Lowest level of a quantum-well structure with 350 meV barriers

In this cross-section the outer rectangles reach to infinity. The inner columns are 5, 6 and 8 nm wide, and the inner rows, from the top, 5, 5 and 8 nm high.

  1    2    3    4    5
  6   [7]  [8]  [9]  10
 11  [12]  13  [14]  15
 16  [17] [18] [19] [20]
 21   22   23  [24]  25

Brackets mark the well material, with V = 0 and effective mass m = 0.067. Elsewhere V = 350 meV and m = 0.1. Bound the lowest level E of −∇·c∇ + V in the plane, where c = (38.1/m) meV·nm², and its binding energy below the continuum of the quantum wells. Where is the coarse lower bound's slack?

Bounds, including those on the binding energy, are rounded outwards (lower ones down, upper ones up). Gaps and binding energies come from the printed bounds.

In meV and nm, c = 568.7 in the well and 381.0 outside. Motion along any one column or row costs at least that line's one-dimensional lowest level ε.

line | well widths | ε ≥
column 1, 6, 11, 16, 21 | no well | 350
column 2, 7, 12, 17, 22 | 18 nm | 12.5
column 3, 8, 13, 18, 23 | 5 nm and 8 nm | 45.3
column 4, 9, 14, 19, 24 | unbounded | 0
column 5, 10, 15, 20, 25 | 8 nm | 45.3
row 1, 2, 3, 4, 5 | no well | 350
row 6, 7, 8, 9, 10 | 19 nm | 11.4
row 11, 12, 13, 14, 15 | 5 nm and 8 nm | 45.3
row 16, 17, 18, 19, 20 | unbounded | 0
row 21, 22, 23, 24, 25 | 8 nm | 45.3

The outermost lines put the continuum's edge between 45.391 and 45.392. With ε as the potential along the other axis, and the smaller c throughout, the adiabatic bound is E ≥ 18.2 by columns and 18.1 by rows. Hard walls around an 8 nm strip give E ≤ 568.7×π²/64 ≤ 87.8, too high to show binding.

Hersch's method gives each shared border its own number p, and adds p∫ψ² over that border to the energy on one side and −p∫ψ² on the other, which changes nothing in total. Each rectangle then separates into intervals with these Robin coefficients at their ends (c∂ψ/∂n + pψ = 0), and E is at least the lowest rectangle's level. The table gives each interval's two coefficients and its ground state, with rounded constants and coordinates measured within the rectangle, and adds up the exact levels, each rounded down.

rectangle | x ends: ground state | y ends: ground state | level ≥
1 | (open, −240): exp(0.630x) | (−250, open): exp(−0.656y) | 350 − 151.2 − 164.1 = 34.7
2 | (240, −110): sinh(0.274x + 0.47) | (−330, open): exp(−0.866y) | 350 − 28.8 − 285.9 = 35.3
3 | (110, −30): sin(0.0926x + 0.31) | (−350, open): exp(−0.919y) | 350 + 3.2 − 321.6 = 31.6
4 | (30, 190): sin(0.197(8−x) + 0.38) | (−350, open): exp(−0.919y) | 350 + 14.7 − 321.6 = 43.1
5 | (−190, open): exp(−0.499x) | (−290, open): exp(−0.761y) | 350 − 94.8 − 220.8 = 34.4
6 | (open, −330): exp(0.866x) | (−110, 250): sinh(0.274(5−y) + 0.44) | 350 − 285.9 − 28.6 = 35.5
7 | (330, −40): sin(0.179x + 0.30) | (−50, 330): sin(0.160(5−y) + 0.27) | 18.3 + 14.5 = 32.8
8 | (40, −150): cosh(0.276x + 0.26) | (190, 350): sin(0.359(5−y) + 0.53) | −43.2 + 73.1 = 29.9
9 | (150, 370): sin(0.251(8−x) + 0.37) | (−90, 350): sinh(0.0583(5−y) + 0.095) | 35.9 − 2.0 = 33.9
10 | (−370, open): exp(−0.971x) | (80, 290): sin(0.341(5−y) + 0.42) | 350 − 359.4 + 44.1 = 34.7
11 | (open, −350): exp(0.919x) | (−30, 110): sin(0.119(5−y) + 0.39) | 350 − 321.6 + 5.4 = 33.8
12 | (350, 200): sin(0.362x + 0.53) | (−150, 50): cosh(0.281(5−y) + 0.32) | 74.5 − 44.9 = 29.6
13 | (−200, −240): cosh(0.636x − 1.2) | (−240, −190): cosh(0.646(5−y) − 1.0) | 350 − 154.3 − 158.8 = 36.9
14 | (240, 220): sin(0.253x + 0.54) | (−70, 90): sinh(0.108(5−y) + 0.84) | 36.3 − 6.7 = 29.6
15 | (−220, open): exp(−0.577x) | (−270, −80): cosh(0.711(5−y) − 0.30) | 350 − 127.1 − 192.5 = 30.4
16 | (open, −350): exp(0.919x) | (180, 30): sin(0.195y + 0.39) | 350 − 321.6 + 14.5 = 42.9
17 | (350, −90): sinh(0.0583x + 0.095) | (370, 150): sin(0.251y + 0.37) | −2.0 + 35.9 = 33.9
18 | (90, −70): sinh(0.113x + 0.89) | (230, 240): sin(0.255(8−y) + 0.54) | −7.3 + 36.8 = 29.5
19 | (70, 70): cos(0.162x − 0.65) | (70, 70): cos(0.162y − 0.65) | 14.9 + 14.9 = 29.8
20 | (−70, open): exp(−0.123x) | (240, 270): sin(0.261(8−y) + 0.50) | −8.7 + 38.6 = 29.9
21 | (open, −290): exp(0.761x) | (open, −180): exp(0.472y) | 350 − 220.8 − 85.1 = 44.1
22 | (290, 130): sin(0.372x + 0.45) | (open, −370): exp(0.971y) | 350 + 52.6 − 359.4 = 43.2
23 | (−130, −260): cosh(0.684x − 0.55) | (open, −230): exp(0.604y) | 350 − 178.1 − 138.9 = 33.0
24 | (260, 250): sin(0.261x + 0.52) | (open, −70): exp(0.123y) | 38.7 − 8.7 = 30.0
25 | (−250, open): exp(−0.656x) | (open, −240): exp(0.630y) | 350 − 164.1 − 151.2 = 34.7

Hence E ≥ 29.5, set by rectangle 18. Subdividing tightens this. Each row below uses the optimal p on its grid for the lower bound, and Rayleigh–Ritz with piecewise biquadratic functions for the upper one. Those end in exponential tails.

parts per inner side | per open side | numbers p | lower | upper | gap/binding | time
1 | 1 | 40 | 30.14 | 36.44 | 48% | 7 ms
2 | 2 | 180 | 31.40 | 32.44 | 7.9% | 20 ms
4 | 4 | 760 | 31.92 | 32.20 | 2.1% | 80 ms
8 | 8 | 3120 | 32.104 | 32.176 | 0.54% | 0.6 s
16 | 17 | 13284 | 32.155 | 32.174 | 0.14% | 3.3 s

It binds by 13.217 to 13.237 meV (the table divides by the first), where the adiabatic bound allows 27.2 and the certificate 15.9.

With undivided rectangles, the best p makes all 25 levels equal, and their Lagrange multipliers act as probabilities. On the best trial state the 25 inequalities have a total slack of 32.174 − 30.14 ≈ 2.0. The shares, uncertified, are:

rectangle | multiplier | trial probability | slack
19 | 41.7% | 45.9% | 10.4%
24 | 15.5% | 13.3% | 8.4%
20 | 15.3% | 13.3% | 8.3%
18 | 11.3% | 11.1% | 5.9%
14 | 10.4% | 10.3% | 5.3%
9 | 1.8% | 1.9% | 0.9%
17 | 1.4% | 1.4% | 0.7%
25 | 0.6% | 0.6% | 20.2%
13 | 0.4% | 0.6% | 8.2%
23 | 0.5% | 0.5% | 15.1%
15 | 0.5% | 0.5% | 13.6%
8 | 0.3% | 0.3% | 1.1%
12 | 0.2% | 0.2% | 0.8%
22 | <0.1% | <0.1% | 0.5%
the other eleven together | 0.1% | 0.1% | 0.6%